Casimir inequalities for a spin-(½, 5/2, ½) Heisenberg strip with three sites, one triangle and one square per cell

Each cell n ∈ ℤ has spins aₙ, bₙ and cₙ of lengths ½, 5/2 and ½ (ħ = 1), and

H = Σₙ [aₙ·bₙ + bₙ·cₙ + aₙ·cₙ + bₙ·aₙ₊₁ + cₙ·bₙ₊₁].

Bound the ground-state energy per cell, e, in exact rationals by adding angular momenta.

Bounds and percentage ranges are rounded outwards (lower ends down, upper ends up), but a fraction's decimal after ≈ is rounded to the nearest. The gap and percentages come from the printed bounds.

Averaged over n, let x = ⟨aₙ·bₙ + bₙ·cₙ⟩/2, y = ⟨aₙ·cₙ⟩ and z = ⟨bₙ·aₙ₊₁ + cₙ·bₙ₊₁⟩/2, so that e = 2x + y + 2z. A block here is two groups of spins, with one coupling inside each and one between them. The pairs in a group of total length A add up to [A(A + 1) − Σs(s + 1)]/2, and groups of lengths A ≥ B have a scalar product in [−B(A + 1), AB]. A block's lowest level, averaged over its images under the lattice's symmetries, is a linear inequality on the means, and a linear program combines these.

Single bonds give x ≥ −7/4, y ≥ −3/4 and z ≥ −7/4, so e ≥ −7/2 − 3/4 − 7/2 = −31/4 = −7.75.

Blocks of three spins:
- With a₁ + c₁ of length 0 or 1, 2 b₁·(a₁ + c₁) + 7 a₁·c₁ is at least 0 − 21/4 = −21/4 or −7 + 7/4 = −21/4, so 4x + 7y ≥ −21/4 (the last optimum had −49/4).
- c₁·(b₁ + b₂) ≥ −½×(5 + 1), so x + z ≥ −3 (was −7/2).
Then e = (1/7)(4x + 7y) + (10/7)(x + z) + (4/7)z ≥ −3/4 − 30/7 − 1 = −169/28 ≈ −6.0357. An optimal point is x = −5/4, y = −1/28, z = −7/4. Such blocks of four, five or six gain nothing in x, y and z alone.

Bring in the uncoupled p = ⟨bₙ·bₙ₊₁⟩ and q = ⟨aₙ·bₙ₊₁ + bₙ·cₙ₊₁⟩/2, which must cancel in the end:
- With a₁ + b₁ + b₂ of length ½, 3/2, 5/2, 7/2, 9/2 or 11/2, 11 c₁·(a₁ + b₁ + b₂) + a₁·b₁ + a₁·b₂ + b₁·b₂ is at least −17, −21, −24, −26, −27 or −27, so 12x + 11y + 11z + p + q ≥ −27.
- With a₁ + b₁ of length 2 or 3, −6 b₂·(a₁ + b₁) + 5 a₁·b₁ is at least −30 − 35/4 = −155/4 or −45 + 25/4 = −155/4, so 5x − 6p − 6q ≥ −155/4.
Then e = (1/11)(12x + 11y + 11z + p + q) + (5/6)(x + z) + (1/66)(5x − 6p − 6q) + (1/6)z ≥ −27/11 − 5/2 − 155/264 − 7/24 = −35/6 ≈ −5.8333. An optimal point is x = −5/4, y = 1/6, z = −7/4, p = 25/4, q = −5/6.

Bring in the uncoupled r = ⟨bₙ·bₙ₊₂⟩, which must cancel in the end:
- With b₁ + b₂ of length 0, 1, 2, 3, 4 or 5, 10 c₁·(b₁ + b₂) + b₁·b₂ is at least −35/4, −71/4, −83/4, −91/4, −95/4 or −95/4, so 10x + 10z + p ≥ −95/4.
- With b₁ + a₂ and c₂ + b₃ of lengths (2, 2), (2, 3), (3, 2) or (3, 3), −3 (b₁ + a₂)·(c₂ + b₃) + 2 b₁·a₂ + 3 c₂·b₃ is at least −12 − 7/2 − 21/4 = −83/4, −18 − 7/2 + 15/4 = −71/4, −18 + 5/2 − 21/4 = −83/4 or −27 + 5/2 + 15/4 = −83/4, so −3y + 5z − 6q − 3r ≥ −83/4.
- With b₁ + b₃ of length 0, 1, 2, 3, 4 or 5, −2 b₂·(b₁ + b₃) + b₁·b₃ is at least −35/4, −51/4, −63/4, −71/4, −75/4 or −75/4, so −4p + r ≥ −75/4.
Then e = (122/1287)(12x + 11y + 11z + p + q) + (10/117)(10x + 10z + p) + (2/1287)(5x − 6p − 6q) + (5/351)(−3y + 5z − 6q − 3r) + (11/351)z + (5/117)(−4p + r) ≥ −366/143 − 475/234 − 155/2574 − 415/1404 − 77/1404 − 125/156 = −905/156 ≈ −5.8013. An optimal point is x = −63/52, y = 19/156, z = −7/4, p = 305/52, q = −5/12, r = 245/52.

All two-group blocks of up to six among seven consecutive spins (ordered a₁, b₁, c₁, a₂, …), with 12 unknowns, give e ≥ −5.7937 from 8 inequalities, a separate certificate that is not printed. The uncoupled p, q and r were picked with hindsight, by trying subsets of the means in this program's certificate.

From above, take products of blocks in which two groups at full length are coupled to their least total spin. The projection theorem gives the moments, and a bond between blocks has their product. Periods of 1, 2 and 3 cells were searched.
- Single spins, repeated every cell: point a₁, c₁ up and b₁ down. Then x = −5/4, y = 1/4 and z = −5/4, so e ≤ −19/4 = −4.75.
- Pairs: nothing lower was found.
- Up to five spins, repeated every two cells: couple b₁ + b₂ (spin 5) with c₁ + a₂ (spin 1) to total spin 4, pointing down, so that, for example, ⟨b₁·c₁⟩ = −3/2, ⟨bᶻ₁⟩ = −12/5 and ⟨cᶻ₁⟩ = 2/5; point a₁, c₂ up. Then x = (−2×6/5 − 2×3/2)/4 = −27/20, y = 1/5 and z = (−2×3/2 − 2×6/5)/4 = −27/20, so e ≤ −26/5 = −5.2.

Numerically, locally translation-invariant density matrices on 8 spins certify e ≥ −5.731 (3 s for the best cluster tried), and a matrix-product state of bond dimension 32 certifies e ≤ −5.704 (1 s). The gap between the rational bounds −5.7937 (from all two-group blocks) and −26/5 is 0.594, about 10% of |e| ≈ 5.704. By the numerical bounds, the rational lower bound's own error is 10 to 16% of that gap.

The matrix-product state has x = −1.453, y = 0.201, z = −1.500, p = 5.830, q = −0.960 and r = 5.349 (uncertified). Its excess over −905/156, which includes its own error, is the sum of each inequality's slack times its multiplier:

inequality | slack | multiplier | product
12x + 11y + 11z + p + q ≥ −27 | 0.145 | 122/1287 | 0.014
10x + 10z + p ≥ −95/4 | 0.050 | 10/117 | 0.004
5x − 6p − 6q ≥ −155/4 | 2.265 | 2/1287 | 0.004
−3y + 5z − 6q − 3r ≥ −83/4 | 2.360 | 5/351 | 0.034
z ≥ −7/4 | 0.250 | 11/351 | 0.008
−4p + r ≥ −75/4 | 0.779 | 5/117 | 0.033

These products, from the rounded means, add up to 0.097.

With coupling J on the z bonds, e = 2x + y + 2Jz. Leaving out the uncoupled pairs, the inequalities above give:

J | optimal x, y, z | e ≥
0 to 5/7 | −7/4, 1/4, −5/4 | −13/4 − (5/2)J
5/7 to 4 | −5/4, −1/28, −7/4 | −71/28 − (7/2)J